Stability against breakup of an exciton on a neutral double donor with hole mass 1 and electron mass 1 in a plane

Five point charges move in a continuous plane, with H = Σ pᵢ²/2mᵢ + Σᵢ<ⱼ qᵢqⱼ/rᵢⱼ and ħ = 1. Particles 1 to 5 have charges +2, +1, −1, −1, −1 and masses ∞, 1, 1, 1, 1. E is the bottom of the spectrum. No exclusion principle is imposed, as if identical particles were bosons or all had different internal states. Labels such as 13 name groups of particles. Is there a bound state, and by how much?

All bounds are rounded outwards (lower ones down, upper ones up), with T and the required −V rounded up. Percentages come from the printed numbers and, except the first trial function's, are rounded down.

By the HVZ theorem the continuum starts at the lowest breakup into two fragments. A trial energy proves binding only against lower bounds on those. A fragment with no attraction counts as 0, and a pair with attraction −g/r and ν = 1/mᵢ + 1/mⱼ has −2g²/ν. Triples are bounded below by a verified local energy (Barta) or by their pairs, and quadruples by a splitting into triples. Upper bounds come from Gaussians or from their own breakups. Rounded outwards:
13, 14, 15: g = 2, ν = 1, energy −8
23, 24, 25: g = 1, ν = 2, energy −1
123, 124, 125: [−8.0138, −8.0000], not shown to be below its pair 13
134, 135, 145: [−11.9378, −11.8997], at least 48% below its pair 13
234, 235, 245: [−1.1297, −1.1215], at least 12% below its pair 23
1234, 1235, 1245: [−12.1548, −11.9013]
1345: [−13.5191, −12.9360]
2345: [−1.5034, −1.1215]

The breakups, up to symmetry, are:
fragments | their charges | energy
1345 + 2 | −1, +1 | [−13.5191, −12.9360]
134 + 25 | 0, 0 | [−12.9378, −12.8997]
1234 + 5 | +1, −1 | [−12.1548, −11.9013]
234 + 15 | −1, +1 | [−9.1297, −9.1215]
123 + 45 | +2, −2 | [−8.0138, −8.0000]
2345 + 1 | −2, +2 | [−1.5034, −1.1215]
345 + 12 | −3, +3 | 0
The threshold is in [−13.5191, −12.9360]. If the lowest breakup has oppositely charged fragments, their 1/r tail binds them. So it's enough to get below the breakups whose fragments aren't oppositely charged, which lie at or above −12.9378 (134 + 25).

A first trial function is exp(−Σ aᵢⱼrᵢⱼ²), with a₁₃ = a₁₄ = a₁₅ = 2.6, a₂₃ = a₂₄ = a₂₅ = 0.13 and the rest zero. Its kinetic energy is Σaν ≈ (3 × 2.6 × 1 + 3 × 0.13 × 2) ≈ 8.58. Each ⟨1/r⟩ is √(2π/Ω), where Ω is the pair's resistance in a network of conductances aᵢⱼ: Ω₁₂ = 2.692, Ω₁₃ = Ω₁₄ = Ω₁₅ = 0.3724, Ω₂₃ = Ω₂₄ = Ω₂₅ = 2.808, Ω₃₄ = Ω₃₅ = Ω₄₅ = 0.7326. The potential energy is 2 × 1.528 − 6 × 4.108 − 3 × 1.496 + 3 × 2.929 ≈ −17.29. The total, about −8.71, is 36% short of −13.5191.

Sums of such Gaussians, symmetrized and with every aᵢⱼ locally optimized as a random search adds terms, under a growing cap on their widths, give in ball arithmetic the upper bounds U. Margins are relative, and rounded down.
Gaussians | U | margin below −13.5191 | below −12.9360 (no proof) | seconds
1 | −11.62 | −14.1% | −10.2% | 0.02
4 | −13.61 | 0.672% | 5.21% | 0.1
12 | −14.05 | 3.92% | 8.61% | 0.5
35 | −14.1636 | 4.76% | 9.48% | 1.6
100 | −14.1827 | 4.90% | 9.63% | 6.1
300 | −14.1852 | 4.92% | 9.65% | 42

U first passes −13.5191 with four Gaussians. The system is bound, by at least 0.666. A separate splitting of H into triples gives E ≥ −16.448, so the binding energy is at most 3.52.

In the last trial state (⟨1/r⟩ is rounded so as to raise the energy, and ⟨r⟩ is uncertified):
pairs | qᵢqⱼ | ⟨1/r⟩ | ⟨r⟩ | ⟨r⟩ of the pair alone
12 | +2 | 1.6593 | 0.897 | –
13, 14, 15 | −2 | 5.7291 | 0.401 | 0.250
23, 24, 25 | −1 | 1.8799 | 0.928 | 1.00
34, 35, 45 | +1 | 2.7753 | 0.624 | –
Its potential energy is thus V ≤ −28.369, and its kinetic energy is found to be T ≤ 0.75609/m₂ + 4.4765/m₃ + 4.4765/m₄ + 4.4765/m₅. For other masses the same state, best dilated, gives E ≤ −V²/(4T). That proves binding if it's below each breakup whose fragments don't have opposite charges, since a 1/r tail binds any that do. For a fragment of three or more, lighter particles keep the lower bound, and ones f times as heavy at worst multiply it by f. For example:
change | T | E ≤ | those breakups ≥ | verdict
m₂ × 0.5 | 14.942 | −13.465 | −12.605 (134 + 25) | bound
m₂ × 0.9 | 14.270 | −14.099 | −12.886 (134 + 25) | bound
m₂ × 1.1 | 14.117 | −14.252 | −12.986 (134 + 25) | bound
m₂ × 2 | 13.808 | −14.571 | −13.272 (134 + 25) | bound
m₃ × 0.5 | 18.663 | −10.780 | −12.938 (134 + 25) | undecided
m₃ × 0.9 | 14.683 | −13.702 | −12.938 (134 + 25) | bound
m₃ × 1.1 | 13.779 | −14.601 | −14.132 (134 + 25) | bound
m₃ × 2 | 11.948 | −16.839 | −24.876 (134 + 25) | undecided
m₃, m₄ and m₅ × 0.5 | 27.616 | −7.285 | −12.605 (134 + 25) | undecided
m₃, m₄ and m₅ × 0.9 | 15.678 | −12.833 | −12.886 (134 + 25) | undecided
m₃, m₄ and m₅ × 1.1 | 12.965 | −15.518 | −14.180 (134 + 25) | bound
m₃, m₄ and m₅ × 2 | 7.4709 | −26.931 | −25.209 (134 + 25) | bound
At the original masses it's enough that −V ≥ 27.698 > √(4 × 14.186 × 13.5191). The repulsions add up to at most 11.65 and can only raise thresholds, so they could all be 5.7% stronger.